Delsarte–Yudin bounds for 46 pure states on ℂP² with the frame potential (1 − r²)^(9/2)

N = 46 pure states of a system with 3 levels act as classical particles. Unit vectors x and y have the distance r = √(1 − |⟨x,y⟩|²). The energy E sums (1 − r²)^(9/2) over all 1035 pairs, and E₀ is its minimum. Particles may coincide.

Bounds are rounded outwards (lower ones down, upper ones up). Gaps and the slack on the trial come from the printed bounds, and shares of the slack are rounded so that they add up.

With t = |⟨x,y⟩|², a pair has f(t) = t^(9/2). The zonal polynomials of ℂP² are P₁ = (3t − 1)/2, P₂ = (10t² − 8t + 1)/3, P₃ = (35t³ − 45t² + 15t − 1)/4, P₄ = (126t⁴ − 224t³ + 126t² − 24t + 1)/5, P₅ = (462t⁵ − 1050t⁴ + 840t³ − 280t² + 35t − 1)/6, … By the addition theorem, each structure factor S_k = 1 + (1/23) Σ_pairs P_k(t) is a sum of squares. For h = Σ c_k P_k,
E = 1058 c₀ − 23 h(1) + Σ_pairs (f − h) + 23 Σ_(k≥1) c_k S_k,
so E₀ ≥ 1058 c₀ − 23 h(1) if h ≤ f and c₁, c₂, … ≥ 0. Numerically f = 0.0559 + 0.269 P₁ + 0.373 P₂ + 0.233 P₃ + 0.0650 P₄ + 0.00488 P₅ − 0.000310 P₆ + (5.14×10⁻⁵) P₇ − (1.26×10⁻⁵) P₈ + … The negative P₆ term rules out h = f.

Linear programs find h, and interval arithmetic proves h ≤ f. The dual optimum (uncertified) gives a particle w partners at each contact point t, and its first negative S_k shows the least degree worth trying next.
degree | t (w) with w ≥ 0.01 | f(t) | lower bound | next S_k ≤ −0.002 (k ≤ 20) | seconds
1 | 0.319 (45) | 0.006 | 6.0 | S₂ = −7.0 | 0.04
2 | 0 (14.2), 0.465 (30.8) | 0, 0.032 | 22.6 | S₃ = −4.4 | 0.04
3 | 0.133 (25.9), 0.57 (19.1) | 0.0001, 0.08 | 35.09 | S₄ = −1.0 | 0.05
4 | 0 (4.8), 0.193 (23.8), 0.593 (16.4) | 0, 0.001, 0.095 | 36.353 | S₇ = −1.3 | 0.05
7 | 0.04 (8.6), 0.218 (20.5), 0.597 (16) | 5×10⁻⁷, 0.001, 0.098 | 36.3863 | S₈ = −0.055 | 0.07
9 | 0 (0.72), 0.048 (8.2), 0.22 (20.1), 0.597 (15.9) | 0, 1×10⁻⁶, 0.001, 0.098 | 36.3870 | – | 0.07

The best of 300 descents has, numerically, 16 kinds of site, with t from 0.006 to 0.695. Its S_k start 6.6×10⁻⁶, 7.1×10⁻⁵, 0.00090, 0.0081, 2.4, 1.3, 0.56, 0.70. Its verified energy gives 36.3870 ≤ E₀ ≤ 36.4662. Random positions average 57.90, so the correlation energy (the amount that the upper bound saves) is 21.43. Relative to the correlation energy, the gap is 142% at degree 1, 65% at 2, 6.4% at 3, 0.53% at 4, 0.37% at 7 and 0.37% at 9.

A short certificate is exactly
h = 0.055231 + 0.26424 P₁ + 0.36369 P₂ + 0.22015 P₃ + 0.05407 P₄ + 0.00124 P₇,
with h ≤ f proved on 15 subintervals. It has h(1) = 0.958621 against f(1) = 1, so E₀ ≥ 36.3861. Its slack on the trial is 0.0801. From unrounded values, the S_k supply 39.0% of that, including S₃ (5.7%), S₄ (12.6%) and S₇ (20.0%). The table shares out the rest, assigning the trial's pairs to the nearest local minimum of f − h.
t | P₁, P₂, P₃, P₄, P₇ | f | h | pairs | share of slack
0.041 | −0.439, 0.23, −0.115, 0.043, 0.043 | 0.000001 | 3×10⁻⁷ | 258 | 3.2%
0.218 | −0.173, −0.09, 0.124, −0.056, −0.034 | 0.001055 | 0.001054 | 387 | 11.8%
0.597 | 0.396, −0.071, −0.159, −0.015, −0.041 | 0.098149 | 0.098148 | 390 | 46.0%

The same h gives E₀ ≥ 0.0276155N² − 0.4793105N for every N.
N | lower | upper
44 | 32.3739 | 32.4701
45 | 34.3524 | 34.4067
46 | 36.3861 | 36.4662
47 | 38.4750 | 38.5617
48 | 40.6192 | 40.7157